Glauber dynamics of a lattice gas on the triangular lattice with a site on every edge

Every site of the triangular lattice with a site on every edge (each corner site has 6 neighbours; each edge site has 2 neighbours) has a particle (●) or none (○). A configuration's weight has a factor 1/3 per bond with both ends occupied, 1/2 per particle on corner sites and 3/2 per particle on edge sites. At rate 1 each site is redrawn given the rest. Bound the generator's least nonzero decay rate Δ, for all large periodic systems whose sides are multiples of 6 cells.

All bounds and ranges are rounded outwards (lower limits down, upper ones up). The percentage width comes from the printed bounds.

Dobrushin's bound. A one-site difference between two coupled copies heals at rate 1. It spreads to a neighbour no faster than its influence, the total variation by which it changes that neighbour's law. So Δ ≥ 1 − Σ influence. Throughout, outside neighbours are treated as independent, even if shared or adjacent, which only adds cases. A site's law, as one neighbour (the partner) changes, with one row for each value of its odds:
other neighbours | odds ●:○ without the partner | P(●) if the partner is ●, ○ | influence (decimals rounded up)
corner site:
●●●●● | 1:486 | 1/1459, 1/487 | 0.0014
●●●●○ | 1:162 | 1/487, 1/163 | 324/79381
●●●○○ | 1:54 | 1/163, 1/55 | 108/8965
●●○○○ | 1:18 | 1/55, 1/19 | 36/1045
●○○○○ | 1:6 | 1/19, 1/7 | 12/133
○○○○○ | 1:2 | 1/7, 1/3 | 4/21
edge site:
● | 1:2 | 1/7, 1/3 | 4/21
○ | 3:2 | 1/3, 3/5 | 4/15
Here weighting corner and edge sites 27:13 multiplies each term by the neighbour's weight over the site's, and 1 − max((26/9)·4/15, (54/13)·4/21) gives Δ ≥ 19/91.

Pairs. Minus the generator is a sum H of projectors hₓ = 1 − (conditional average over site x), which commute unless adjacent, so H² ≥ H + Σ{h,h′} over bonds. Also {h,h′} ≥ −c(th + h′/t) for any t > 0, with c the two sites' maximal correlation given the rest. The largest distinct values:
their odds without each other | joint weights | c²
1:18, 1:2 | [[1,6], [54,108]] | 216²/(7·162·55·114) = 48/7315
1:18, 3:2 | [[1,2], [54,36]] | 72²/(3·90·55·38) = 48/5225
1:6, 1:2 | [[1,6], [18,36]] | 72²/(7·54·19·42) = 16/931
1:6, 3:2 | [[1,2], [18,12]] | 24²/(3·30·19·14) = 16/665
1:2, 1:2 | [[1,6], [6,12]] | 24²/(7·18·7·18) = 16/441
1:2, 3:2 | [[1,2], [6,4]] | 8²/(3·10·7·6) = 16/315
So c ≤ 0.2254. Then weighting corner and edge sites 7:4 multiplies each term by the neighbour's weight over the site's, and 1 − max((24/7)·0.2254, (7/2)·0.2254) gives Δ ≥ 0.2111.

The coefficient of h may depend on the other sites, which h leaves alone. An exact check shows {h,h′} + ah + a′h′ ≥ 0 with these a, listed by the site's odds without its partner, for partner ●, ○:
corner site: 1:486 → 0.09, −0.01; 1:162 → 0.11, −0.01; 1:54 → 0.14, −0.01; 1:18 → 0.19, 0; 1:6 → 0.28, 0.02; 1:2 → 0.45, 0.09
edge site: 1:2 → 0.26, 0.35; 3:2 → 0.18, 0.26
Over its bonds, a site's a add up, for example, to −3·0.01 + 3·0.19 = 0.54 amid ●●●○○○ (corner); 4·0 + 2·0.28 = 0.56 amid ●●○○○○ (corner); 5·0.02 + 0.45 = 0.55 amid ●○○○○○ (corner); 6·0.09 = 0.54 amid ○○○○○○ (corner); 2·0.26 = 0.52 amid ●● (edge); 0.35 + 0.18 = 0.53 amid ●○ (edge); 2·0.26 = 0.52 amid ○○ (edge). The largest possible sum is 0.56, so Δ ≥ 0.44.

Clusters. A semidefinite program shares the products in H² among the bonds and the connected sets of k sites, so that each set's Σb{h,h′} + Σah is ≥ 0 for every boundary. Then Δ ≥ 1 − Σa, summed over the sets that contain a site.
k | shapes | boundary cases | Δ ≥ (each a constant) | Δ ≥ (each a depends on the neighbours) | unknowns in the latter | seconds
2 | 1 | 12 | 0.219 | 0.480 | 16 | 0.03
3 | 2 | 48 | 0.341 | 0.544 | 54 | 0.1
4 | 2 | 88 | 0.436 | 0.584 | 84 | 0.5
5 | 4 | 259 | 0.489 | 0.621 | 158 | 12
Without the positive products of non-neighbours, k = 5 gives 0.505.

Upper bound. Δ ≤ ⟨H²⟩/⟨H⟩ for any test function. Take Σεₓuₓ, with u = 1, 0 on ●, ○ and ε alternating in sign, of size 4:1 on corner and edge sites. With dₓ = hₓuₓ, the ratio is 1 + 2Σ_bonds Re(ε*ε′)⟨dd′⟩/Σ_sites |ε|²⟨d²⟩. Each average lies between its extremes over all boundary conditions of a surrounding patch:
patch | ⟨d²⟩ corner | ⟨d²⟩ edge | ⟨dd′⟩ | Δ ≤
8 sites (0.02 s) | 0.0207 to 0.0685 | 0.232 to 0.24 | 0.0054 to 0.0174 | 0.858
10 sites (0.02 s) | 0.0207 to 0.0497 | 0.234 to 0.24 | 0.0054 to 0.0174 | 0.829
14 sites (0.04 s) | 0.0208 to 0.0287 | 0.237 to 0.24 | 0.0055 to 0.0145 | 0.777
20 sites (0.7 s) | 0.0209 to 0.0244 | 0.2386 to 0.2392 | 0.00553 to 0.00674 | 0.761
Per cell, the last is 1 + (−48·0.00553)/(16·0.0244 + 3·0.2392). So 0.621 ≤ Δ ≤ 0.761, a width of 18% of the upper bound.